Nine strictly correlated electrons in a harmonic dot

In the continuous plane, nine electrons have the angle-averaged density ρ of oscillator orbitals of unit length. By radial nodes and angular momentum, the occupations are 1 in (0, 0), 2 in (0, 1), 1 in (1, 0), 2 in (0, 2), 2 in (1, 1) and 1 in (0, 3). Pairs at distance d repel with w = 1/d − 1/√(d² + 16). V is the least mean repulsion of any plan, a joint distribution of the 9 positions with density ρ.

Bounds on V are rounded outwards (lower ones down, upper ones up), and percentages come from the printed numbers unless stated otherwise.

A first bound uses only ∫r²ρ = 1·1 + 2·2 + 1·3 + 2·3 + 2·4 + 1·4 = 26. As Σ_{i<j} d² = 9Σ|r_i|² − |Σr_i|², the mean d² of the 36 pairs is at most (1/4)·26 = 6.5, and since w is falling and convex in d², V is at least 36 times w at that d²: V ≥ 6.53.

Upper bounds. The mean number N(r) within r is 1, 2, … at r = 0.674, 0.965, 1.22, 1.46, 1.68, 1.89, 2.11, 2.41. Cut ρ into 1800 thin annuli of equal weight, deal them into 200 equally likely configurations, optimize each one's angles and rotate it at random. Placing electrons at N(r) = t, 1 + t, 2 + t, … for 0 < t < 1 gives V ≤ 9.8947, the zigzag t, 2 − t, 2 + t, 4 − t, 4 + t, … gives 9.8321, and annealing the deal gives 9.8137 (8 s).

Lower bounds. Suppose w ≥ g = u(r) + u(r′) + Σ_{l≤L} K_l(r, r′) cos lθ at all radii and mutual angles θ, where each kernel K_l is positive semidefinite. Summed over all pairs and self-pairs, its term is a sum of squared multipole moments, which average at least those of ρ (zero for l > 0). So V ≥ 8∫ρu + ½∬ρρK₀ − ½Σ∫ρK_l(r, r). A semidefinite program finds g in 18 radial splines, and interval arithmetic checks it everywhere, lowering it slightly where needed. Gaps to the best plan are relative to its repulsion:
L | unknowns | V ≥ | gap | time | g at r = r′ = 1.6
0 | 171 | 5.6567 | 42% | 5 s | 0.117
1 | 342 | 8.3743 | 15% | 7 s | 0.221 + 0.151 cos θ
2 | 513 | 9.3728 | 4.5% | 7 s | 0.291 + 0.251 cos θ + 0.078 cos 2θ
3 | 684 | 9.7121 | 1.0% | 9 s | 0.336 + 0.319 cos θ + 0.128 cos 2θ + 0.038 cos 3θ
4 | 855 | 9.7927 | 0.21% | 10 s | 0.361 + 0.358 cos θ + 0.159 cos 2θ + 0.060 cos 3θ + 0.015 cos 4θ
6 | 1197 | 9.8002 | 0.14% | 15 s | 0.370 + 0.373 cos θ + 0.171 cos 2θ + 0.070 cos 3θ + 0.022 cos 4θ + 0.004 cos 5θ
8 | 1539 | 9.8007 | 0.13% | 17 s | 0.371 + 0.373 cos θ + 0.171 cos 2θ + 0.070 cos 3θ + 0.022 cos 4θ + 0.004 cos 5θ
Terms of g under 0.0005 in size are left out.

So 9.8007 ≤ V ≤ 9.8137. What follows is uncertified. In the best plan, multipole fluctuations account for 6% of the unrounded gap (l = 0), 13% (l = 1), 5% (l = 2), 4% (l = 3), 3% (l = 4) and 3% (l = 5). The rest is any other l, w − g on the plan's pairs, and discretization.

The bound's derivative approximates the Kantorovich potential v = δV/δρ; a trap −v would balance the repulsion. The last three columns are averages over the best plan, for an electron at r and for the count within r:
r | N(r) | ρ | v − v(2.9) | outward force | distance to nearest neighbour | count's variance
0.31 | 0.20 | 0.68 | 2.68 | 0.34 | 1.3 | 0.16
0.53 | 0.61 | 0.72 | 2.56 | 0.61 | 1.2 | 0.24
0.82 | 1.48 | 0.67 | 2.34 | 0.90 | 1.3 | 0.30
1.1 | 2.52 | 0.57 | 2.04 | 1.1 | 1.3 | 0.56
1.3 | 3.33 | 0.51 | 1.79 | 1.4 | 1.3 | 0.36
1.5 | 4.19 | 0.48 | 1.53 | 1.4 | 1.3 | 0.41
1.7 | 5.11 | 0.44 | 1.25 | 1.3 | 1.4 | 0.25
1.8 | 5.59 | 0.42 | 1.12 | 1.3 | 1.4 | 0.52
2 | 6.52 | 0.35 | 0.869 | 1.2 | 1.5 | 0.29
2.3 | 7.69 | 0.22 | 0.529 | 1.1 | 1.5 | 0.24
2.6 | 8.44 | 0.11 | 0.239 | 0.88 | 1.7 | 0.38
2.9 | 8.81 | 0.042 | 0 | 0.72 | 1.9 | 0.16

How closely the rounded series for g follow w at r = r′ = 1.6 (rounded and not yet lowered, they can slightly exceed it):
θ | w | L = 1 | L = 2 | L = 4 | L = 8
15° | 2.146 | 0.367 | 0.601 | 0.894 | 0.941
30° | 0.963 | 0.352 | 0.547 | 0.743 | 0.765
45° | 0.578 | 0.328 | 0.468 | 0.557 | 0.560
60° | 0.393 | 0.297 | 0.378 | 0.393 | 0.393
75° | 0.289 | 0.260 | 0.288 | 0.281 | 0.285
90° | 0.224 | 0.221 | 0.213 | 0.217 | 0.222
105° | 0.183 | 0.182 | 0.158 | 0.181 | 0.183
120° | 0.155 | 0.146 | 0.127 | 0.155 | 0.156
150° | 0.126 | 0.090 | 0.113 | 0.123 | 0.126
180° | 0.117 | 0.070 | 0.118 | 0.117 | 0.117

Each program's dual is a relaxed pair distribution. In any plan 9 + 2⟨Σ_{i<j} cos lθ⟩ is a mean square, but these distributions need to keep it nonnegative only for l ≤ L:
l | L = 1 | L = 2 | L = 4 | L = 8 | plan
1 | 0.4 | 0.1 | 0.1 | 0.1 | 0.1
2 | −57 | 1.8 | 0.6 | 0.4 | 0.3
3 | 32 | −46 | 4 | 4 | 5
4 | 62 | 38 | 1.3 | 1.4 | 1.2
5 | −24 | 10 | −15 | 0.4 | 0.5
6 | −28 | 43 | 49 | 31 | 36

Some of the plan's configurations, as radii and angles from the outermost, with their repulsion before rounding:
2.8 at 0°, 2.7 at 81°, 1.7 at 165°, 1.7 at 275°, 1.5 at 220°, 1.2 at 330°, 1.2 at 111°, 1.2 at 40°, 0.22 at 223°: repulsion 9.62
2.7 at 0°, 2.2 at 148°, 2.0 at 75°, 1.9 at 253°, 1.5 at 312°, 1.3 at 197°, 1.1 at 25°, 0.92 at 116°, 0.38 at 266°: repulsion 9.82
2.5 at 0°, 2.3 at 141°, 2.0 at 250°, 1.9 at 70°, 1.5 at 308°, 1.4 at 192°, 0.95 at 21°, 0.89 at 117°, 0.48 at 253°: repulsion 9.89
2.6 at 0°, 2.2 at 133°, 2.0 at 244°, 1.8 at 66°, 1.6 at 304°, 1.4 at 187°, 0.94 at 11°, 0.79 at 114°, 0.57 at 253°: repulsion 9.87
2.6 at 0°, 2.1 at 127°, 2.1 at 239°, 1.7 at 62°, 1.6 at 301°, 1.5 at 182°, 0.94 at 4°, 0.71 at 112°, 0.64 at 250°: repulsion 9.86